Consistent marginals for the spin-½ XXZ J₁–J₂ chain with a field along x

Each site n ∈ ℤ has a spin Sₙ of length ½ (ħ = 1), and

H = Σₙ [SˣₙSˣₙ₊₁ + SʸₙSʸₙ₊₁ + 0.5 SᶻₙSᶻₙ₊₁ + 1.5 (SˣₙSˣₙ₊₂ + SʸₙSʸₙ₊₂) + 0.75 SᶻₙSᶻₙ₊₂ − Sˣₙ].

Bound the ground-state energy per site, e, by requiring a cluster's density matrix to look translation invariant.

Gaps and percentages come from the printed, rounded numbers, unless stated otherwise.

On S₁S₂S₃, sharing each term equally among its copies gives

K = (1/2) (Sˣ₁Sˣ₂ + Sʸ₁Sʸ₂ + Sˣ₂Sˣ₃ + Sʸ₂Sʸ₃) + (1/4) (Sᶻ₁Sᶻ₂ + Sᶻ₂Sᶻ₃) + (3/2) (Sˣ₁Sˣ₃ + Sʸ₁Sʸ₃) + (3/4) Sᶻ₁Sᶻ₃ − (1/3) (Sˣ₁ + Sˣ₂ + Sˣ₃),

whose translates add up to H. The lowest of the 8 levels of K is −53/48 ≈ −1.1042. So e ≥ −53/48 (bounds are verified and rounded outwards). Averaged over translations, the true state has the same reduced density matrix (marginal) on S₁S₂ and S₂S₃, and minimizing ⟨K⟩ under that condition raises the bound to −0.9375. To see what matters, each row below requires one more operator to have the same mean on all its copies in the cluster. Each was picked for its gain and simplicity, from up to 13 tried at that step.

operator | copies' means in the previous optimal density matrix | e ≥ | part of the full gain so far
Sˣₙ | 0.00, 0.50, 0.00 | −0.9375 | 100%

The multipliers of these conditions add terms that cancel between translates. Rounded, they give the certificate

K′ = 0.5 (Sˣ₁Sˣ₂ + Sʸ₁Sʸ₂) + 0.5 (Sˣ₂Sˣ₃ + Sʸ₂Sʸ₃) + 0.25 Sᶻ₁Sᶻ₂ + 0.25 Sᶻ₂Sᶻ₃ + 1.5 (Sˣ₁Sˣ₃ + Sʸ₁Sʸ₃) + 0.75 Sᶻ₁Sᶻ₃ − 0.5 Sˣ₁ − 0.5 Sˣ₃.

The lowest of the 8 levels of K′ is −0.9375. So e ≥ −0.9375.

On S₁…S₅, equal shares give −0.850, and equal marginals on S₁…S₄ and S₂…S₅ give −0.689.

operator | copies' means in the previous optimal density matrix | e ≥ | part of the full gain so far | lost if only this row is dropped (from unrounded values)
Sˣₙ | 0.34, 0.01, −0.20, 0.01, 0.34 | −0.758 | 57% | 55%
SˣₙSˣₙ₊₂ + SʸₙSʸₙ₊₂ | −0.33, −0.44, −0.33 | −0.733 | 73% | 14%
SˣₙSˣₙ₊₁ + SʸₙSʸₙ₊₁ | −0.15, 0.04, 0.04, −0.15 | −0.712 | 86% | 12%
SᶻₙSᶻₙ₊₂ | −0.137, −0.216, −0.137 | −0.699 | 94% | 10%
SᶻₙSᶻₙ₊₁ | −0.044, −0.004, −0.004, −0.044 | −0.695 | 96% | 3%

Rounded, the multipliers of these conditions give

K″ = 0.18 (Sˣ₁Sˣ₂ + Sʸ₁Sʸ₂) + 0.32 (Sˣ₂Sˣ₃ + Sʸ₂Sʸ₃) + 0.32 (Sˣ₃Sˣ₄ + Sʸ₃Sʸ₄) + 0.18 (Sˣ₄Sˣ₅ + Sʸ₄Sʸ₅) + 0.06 Sᶻ₁Sᶻ₂ + 0.19 Sᶻ₂Sᶻ₃ + 0.19 Sᶻ₃Sᶻ₄ + 0.06 Sᶻ₄Sᶻ₅ + 0.74 (Sˣ₁Sˣ₃ + Sʸ₁Sʸ₃) + 0.02 (Sˣ₂Sˣ₄ + Sʸ₂Sʸ₄) + 0.74 (Sˣ₃Sˣ₅ + Sʸ₃Sʸ₅) + 0.36 Sᶻ₁Sᶻ₃ + 0.03 Sᶻ₂Sᶻ₄ + 0.36 Sᶻ₃Sᶻ₅ − 0.16 Sˣ₁ − 0.06 Sˣ₂ − 0.56 Sˣ₃ − 0.06 Sˣ₄ − 0.16 Sˣ₅.

The lowest of the 32 levels of K″ is −0.7022. So e ≥ −0.703. The last row's −0.695 uses the multipliers before rounding, and the full −0.689 uses all the conditions, in separate certificates.

Matrix-product states of bond dimension χ give e ≤ −0.491 (χ = 2), −0.590 (χ = 4), −0.602 (χ = 8), −0.613 (χ = 16) and −0.615 (χ = 32). The best product state found has −0.440, so the correlation energy is about 0.175. The table's three lower bounds impose no condition, equal means for the terms of H, and equal marginals. The gap from the third to −0.615 is given relative to the correlation energy.

cluster | states | no condition | terms of H | marginals | gap | time
S₁S₂S₃ | 8 | −53/48 | −0.9375 | −0.9375 | 184% | 0.4 s
S₁…S₄ | 16 | −0.957 | −0.9375 | −0.9375 | 184% | 0.02 s
S₁…S₅ | 32 | −0.850 | −0.695 | −0.689 | 42% | 0.04 s
S₁…S₆ | 64 | −0.780 | −0.692 | −0.686 | 41% | 0.2 s
S₁…S₇ | 128 | −0.743 | −0.671 | −0.653 | 22% | 3 s

Hence −0.653 ≤ e ≤ −0.615. The lower bound comes from the marginals on S₁…S₇, by a separate certificate that is not printed. On S₁…S₇, operators outside H close 32% of the gap left at −0.671.

uncertified mean | optimum on 3 spins | on 7 | trial state
SˣₙSˣₙ₊₁ + SʸₙSʸₙ₊₁ | 0.000 | −0.024 | −0.030
SᶻₙSᶻₙ₊₁ | 0.000 | −0.009 | −0.012
SˣₙSˣₙ₊₂ + SʸₙSʸₙ₊₂ | −0.500 | −0.308 | −0.276
SᶻₙSᶻₙ₊₂ | −0.250 | −0.136 | −0.117
Sˣₙ | 0.000 | 0.060 | 0.078

The optimum has entropy 1.00 bits on S₁S₂S₃ but 2.00 on S₁S₂, a drop that no translation-invariant state can have. On S₁…S₇ the drop is 0.43 bits.

With coefficient g on O = Sˣₙ, equal marginals within S₁…S₆ and freshly optimized trial states with χ ≤ 16 give:

g | e ≥ | e ≤ | product state | gap | ⟨O⟩ at the optimum | in the trial state
−0.25 | −0.648 | −0.577 | −0.398 | 40% | 0.011 | 0.013
−0.5 | −0.654 | −0.583 | −0.407 | 40% | 0.037 | 0.038
−1 | −0.686 | −0.613 | −0.440 | 42% | 0.089 | 0.078
−1.5 | −0.741 | −0.662 | −0.516 | 54% | 0.164 | 0.122
−2 | −0.824 | −0.736 | −0.625 | 79% | 0.165 | 0.166